Enclosing the natural occupation numbers of pyrazinium

Pyrazinium, C₄H₅N₂⁺, is the planar ring NH–CH–CH–N–CH–CH, numbered 1 to 6 in that order. The ring atoms lie on a circle in the yz plane, with z pointing from its centre to N1 and numbers increasing from +z towards +y, and outside bonds are radial. Its bonds, and their symmetric copies, are N1–C2 = 1.34, C2–C3 = 1.40, C3–N4 = 1.33, N–H = 1.01 and C–H = 1.09 Å. Ĥ is the Coulomb Hamiltonian of 6 π electrons (36 more are frozen) in 6 orbitals: π₁² π₂² π₃² of Hartree–Fock (RHF) in cc-pVDZ, and the 3 virtual π combinations closest to the STO-3G space. Its rounded integrals define a finite-basis problem, not the continuum one. Energies are in mEh, with totals counted from E(RHF) = −263.053 Eh. The Fock levels are π₁ −824 (48% on N1), π₂ −671 (42% on N4), π₃ −569 (27% each on C2 and C6), π₄ −73 (29% on N4), π₅ −3 (27% each on C3 and C5) and π₆ 200. Percentages are uncertified weights of orbitals on atoms and, below, of vectors in excitations i → a of the RHF determinant (only the largest are listed).

ψ is the lowest of 95 ¹A₁ states (in C₂v), and n₁ ≥ … ≥ n₆ are the eigenvalues of its spin-summed one-electron density matrix. Given sharp floors L under its energy and β under the next level, bound them from the energies E and occupations of trial states φ: configuration interaction truncated by excitation rank. Bounds are rounded outwards. Widths are taken from the printed bounds; other table entries, intermediate steps and diagnostics use unrounded values.

As an exception, sums of occupations come from their rounded bounds. The margin (±) from Weyl's inequality is rounded up.

The second ¹A₁ level (34% π₃ → π₅), rounded down, is β = 276. A verified Cholesky factorization of Ĥ − β plus a rank-one term proves that only ψ lies below it (this step needs the whole matrix, and is not timed below). A converged Temple bound gives L ≈ −72.748. By Eckart, the angle between φ and ψ has sin²θ ≤ (E − L)/(β − L). Half of any orbital's occupation is a probability, sin²α, and no measurement separates two states by more than their angle, so α moves by at most θ. By min–max this holds for each n_k.

CISD lies 4.2390 above L, so θ ≤ arcsin √(4.2390/348.748) ≈ 0.1105. Its n₄ = 0.0721 has α = 0.1910, so ψ's lies between 2 sin²(0.1910 − θ) and 2 sin²(0.1910 + θ), in [0.012, 0.177]. Its n₃ = 1.9292 has α = 1.3815, so ψ's lies between 2 sin²(1.3815 − θ) and 2 sin²(1.3815 + θ), in [1.825, 1.988]. Weyl's inequality with the trace distance gives only n₄ = 0.0721 ± 0.221, which does not even prove it positive. The last column divides by the uncertified true n₄ = 0.0849.
φ | dimension | ms to find φ | E − L | θ ≤ | true θ (uncertified) | n₃ of φ | of ψ | n₄ of φ | of ψ | width/n₄
RHF | 1 | <0.1 | 72.7 | 0.475 | 0.31 | 2 | [1.582, 2] | 0 | [0, 0.418] | 4.9
CISD | 31 | 0.3 | 4.24 | 0.111 | 0.060 | 1.9292 | [1.825, 1.988] | 0.0721 | [0.012, 0.177] | 1.9
CISDT | 64 | 0.5 | 3.27 | 0.0971 | 0.050 | 1.9267 | [1.836, 1.982] | 0.0752 | [0.019, 0.166] | 1.7
CISDTQ | 89 | 0.7 | 0.0365 | 0.0103 | 0.0039 | 1.9163 | [1.907, 1.925] | 0.0848 | [0.076, 0.094] | 0.21
CISDTQ5 | 94 | 0.7 | 0.0308 | 0.00941 | 0.0034 | 1.9163 | [1.908, 1.924] | 0.0848 | [0.077, 0.093] | 0.19

With CISDTQ5's θ ≤ 0.00941:
occupation | φ's natural orbital | in φ | α | in ψ
n₁ | 99% π₁ | 1.9664 | 1.4408 | [1.9613, 1.9711]
n₂ | 99% π₂ | 1.9242 | 1.3749 | [1.916, 1.932]
n₃ | 100% π₃ | 1.9163 | 1.3648 | [1.908, 1.924]
n₄ | 97% π₄ | 0.0848 | 0.2074 | [0.077, 0.093]
n₅ | 100% π₅ | 0.0748 | 0.1947 | [0.067, 0.083]
n₆ | 97% π₆ | 0.0335 | 0.1297 | [0.0288, 0.0385]

The weak occupations, from n₄ on, add up to [0.172, 0.215], while 6 less the others gives [0.172, 0.215]. Between 0.02 and 1.98, a common rule for choosing active orbitals, lie n₁ to n₆, and provably no others. Lowering L by 0.1 would widen n₄ to [0.069, 0.102], by 1 to [0.046, 0.134] and by 10 to [0.003, 0.269].